Shooting with a truncated series for a quadratic-plus-sextic potential in two dimensions

(a) A particle in two dimensions has H = −∇² + V with V = r⁶/5 + 2r² (ħ²/2m = 1). E₀ is its lowest energy. Enclose E₀ with a few terms of a Taylor series.
(b) As in (a), with V = r⁶/5 + 9r².

(a) The ground state has no node, so work among radial states. Here ∇²ψ = ψ″ + ψ′/r, with weight r.

Solve (H − E)Pφ = 0 by a series P = Σcₙrⁿ with c₀ = 1, and cut it off, leaving (H − E)Pφ = Rφ. If P > 0 and R ≥ 0, Barta's inequality gives E₀ ≥ E. If R ≤ 0 up to a first zero of P, then Pφ cut off there is a trial state, and E₀ ≤ E.

With E = 14/5 and φ = e^(−3r²/4), n²cₙ = (3n − 29/5)cₙ₋₂ − (1/4)cₙ₋₄ + (1/5)cₙ₋₈. So c₂ = (1/5)/4 = 1/20 and c₄ = (31/100 − 1/4)/16 = 3/800. Stopping there,
  P = 3r⁴/800 + r²/20 + 1 > 0
  R = 3r¹⁰/4000 + r⁸/100 + 637r⁶/3200 + 133r⁴/4000 ≥ 0
so E₀ ≥ 14/5 = 2.8.

With E = 16/5 and φ = e^(−r²/2), n²cₙ = (2n − 26/5)cₙ₋₂ + cₙ₋₄ + (1/5)cₙ₋₈. So c₂ = (−6/5)/4 = −3/10 and c₄ = (−21/25 + 1)/16 = 1/100. Stopping there,
  P(3) = 1 − 27/10 + 81/100 < 0
  −R = −r¹⁰/500 + 3r⁸/50 − 21r⁶/100 + 29r⁴/125 = r⁴(r² − 2)²(13/250 − r²/500) + 3r⁶/500 + 3r⁴/125 ≥ 0 up to r = 3
so E₀ ≤ 16/5 = 3.2.

So 2.80 ≤ E₀ ≤ 3.20, a gap of 13% of the zero-point energy. Numerically (uncertified) E₀ ≈ 3.096. On the same scale the lower bound misses it by 9.6%, and the upper by 3.4%.

(b) With E = 6 and φ = e^(−3r²/2), n²cₙ = (6n − 12)cₙ₋₂ + (1/5)cₙ₋₈. So c₂ = 0/4 = 0 and c₄ = 0/16 = 0. Stopping there,
  P = 1 > 0
  R = r⁶/5 ≥ 0
so E₀ ≥ 6.

With E = 31/5 and φ = e^(−5r²/4), n²cₙ = (5n − 56/5)cₙ₋₂ + (11/4)cₙ₋₄ + (1/5)cₙ₋₈. So c₂ = (−6/5)/4 = −3/10 and c₄ = (−66/25 + 11/4)/16 = 11/1600. Stopping there,
  P(2) = 1 − 6/5 + 11/100 < 0
  −R = −11r¹⁰/8000 + 3r⁸/50 − 1401r⁶/6400 + 2783r⁴/4000 = r⁴(r² − 2)²(109/2000 − 11r²/8000) + 147r⁶/32000 + 1911r⁴/4000 ≥ 0 up to r = 2
so E₀ ≤ 31/5 = 6.2.

So 6.000 ≤ E₀ ≤ 6.200, a gap of 3.3% of the zero-point energy. Numerically (uncertified) E₀ ≈ 6.0424. On the same scale the lower bound misses it by 0.70%, and the upper by 2.6%.